The Hartree–Fock weight in quartet VH⁺, from energy moments

VH⁺ has a bond of 1.64 Å, with z pointing from V to H. Ĥ is the Coulomb Hamiltonian of 5 electrons (18 more are frozen) in 7 orbitals: 6σ² 1δ¹ 3π² of Hartree–Fock (ROHF) in def2-TZVP, and the 3 virtual combinations closest to the MINAO space. Its rounded integrals define a finite-basis problem, not the continuum one. Energies are in mEh, with totals counted from E(ROHF) = −943.201 Eh. The spin-averaged Fock levels are 6σ −603 (69% on H), 1δ −355/−42, 3π −345 (100% on V), 7σ −176 (93% on V) and 8σ 26 (77% on V). Percentages are uncertified weights of orbitals on atoms and, below, of vectors in excitations i → a of the ROHF determinant (only the largest are listed).

ψ is the lowest of 60 ⁴A₂ states (in C₂v), with energy E₀. Bound w = |⟨Φ|ψ⟩|², for the ROHF determinant Φ, from its Lanczos coefficients a_k (diagonal) and b_k, which encode its energy moments, and a sharp floor under the second level. Bounds are rounded outwards. Widths are taken from the printed bounds; other table entries, intermediate steps and diagnostics use unrounded values.

As exceptions, (V/D)² and the share of the slack come from the printed numbers.

The second ⁴A₂ level (42% 3π² → 1δ 8σ), rounded down, is β = 20. A verified Cholesky factorization of Ĥ − β plus a rank-one term proves that only ψ lies below it (this step needs the whole matrix, and is not timed below). So w is Φ's whole weight below 20. These are the heaviest excitations in ψ, each with the norm V and mean energy D of its part of ĤΦ, and the first-order weight (V/D)² (all uncertified):
excitation | coupling V | energy D | (V/D)² | weight in ψ
6σ² → 8σ² | 71 | 931 | 0.0058 | 0.0077
6σ → 8σ | 17 | 267 | 0.0041 | 0.0074
6σ² → 7σ 8σ | 36 | 717 | 0.0025 | 0.0035
6σ² → 7σ² | 30 | 588 | 0.0026 | 0.0017
6σ → 1δ | 5 | 292 | 0.00029 | 0.00030

Their V² make up nearly all of the variance, b₁² = 87.30². With a₁ = 0, Cantelli's inequality gives w ≥ 20²/(20² + 87.30²) ≈ 0.049. Next, a₂ = 801.98, so the Ritz values are 400.99 ∓ √(400.99² + 87.30²) = −9.39 and 811.37. As E₀ is below the first, averaging (Ĥ − 811.37)² in Φ gives w ≤ (87.30² + 811.37²)/820.76² ≈ 0.989 (Gauss). For the other side, the pivots of the Lanczos matrix minus β start from d₁ = −20, with d₂ = 801.98 − 20 + 87.30²/20 = 1163.0. Closing the chain with a* = β + b₂²/d₂ = 20 + 240.99²/1163.0 = 69.9 makes β an eigenvalue, with the levels −30.2, 20 and 882.1 (Gauss–Radau) and the lowest eigenvector (1, −0.3461, 0.8328). No spectrum with these moments has less weight below β (Chebyshev–Markov–Stieltjes), so w ≥ 1/(1 + 0.3461² + 0.8328²) ≈ 0.551.

Repeating this for 8 steps (0.3 ms to find a_k and b_k), the lowest levels also enclose E₀ (Lehmann, Ritz). The last column uses the uncertified w = 0.97928:
k | a_k | b_k | d_k | a* | E₀ ≥ | E₀ ≤ | w ≥ | w ≤ | width/(1 − w)
1 | 0 | 87 | −20 | −361 | −381.1 | 0 | 0.049 | 1 | 46
2 | 802 | 241 | 1163 | 70 | −30.3 | −9.3 | 0.551 | 0.989 | 21
3 | 576 | 259 | 506 | 153 | −15.0 | −10.6 | 0.841 | 0.983 | 6.9
4 | 630 | 119 | 477 | 50 | −11.28 | −11.00 | 0.968 | 0.980 | 0.58
5 | 387 | 255 | 337 | 212 | −11.120 | −11.030 | 0.9753 | 0.9796 | 0.21
6 | 676 | 240 | 464 | 144 | −11.061 | −11.038 | 0.9781 | 0.9794 | 0.063
7 | 428 | 191 | 284 | 149 | −11.0484 | −11.0415 | 0.97888 | 0.97930 | 0.020
8 | 613 | 77 | 464 | 33 | −11.0425 | −11.0422 | 0.979260 | 0.979276 | 0.00077

At k = 3, 97% of the slack is in the lower bound, whose spectrum puts 0.14 at 20. The true second level has no weight, and the heaviest excited levels have 0.0037 at 260 (42% 6σ → 8σ), 0.0031 at 359 (81% 6σ → 8σ) and 0.0032 at 739 (76% 6σ² → 7σ 8σ), uncertified. Lowering β to 4 or −5 would leave w ≥ 0.578 or 0.167. Knowing E₀ = −11.04 would give Eckart's w ≥ 20/31.04 ≈ 0.644, and Gordon's w ≤ 1/(1 + (11.04/87.30)²) ≈ 0.985, and then [0.932, 0.981] at k = 2, [0.968, 0.980] at k = 3 and [0.97832, 0.97933] at k = 4.

Varying V–H, with new orbitals each time:
V–H | b₁ | a₂ | b₂ | β | w ≥ (Cantelli) | w at k = 2 | w later | heaviest excitation
1.40 Å | 97 | 925 | 240 | 27 | 0.071 | [0.676, 0.990] | [0.9760, 0.9797] at k = 5 | 1.0% 6σ² → 8σ²
1.64 Å | 87 | 802 | 241 | 20 | 0.049 | [0.551, 0.989] | [0.9753, 0.9796] at k = 5 | 0.77% 6σ² → 8σ²
1.80 Å | 86 | 702 | 229 | 15 | 0.029 | [0.445, 0.986] | [0.9715, 0.9755] at k = 5 | 0.75% 6σ → 8σ
2.00 Å | 87 | 582 | 205 | 9 | 0.010 | [0.326, 0.980] | [0.9617, 0.9650] at k = 6 | 1.0% 6σ² → 7σ 8σ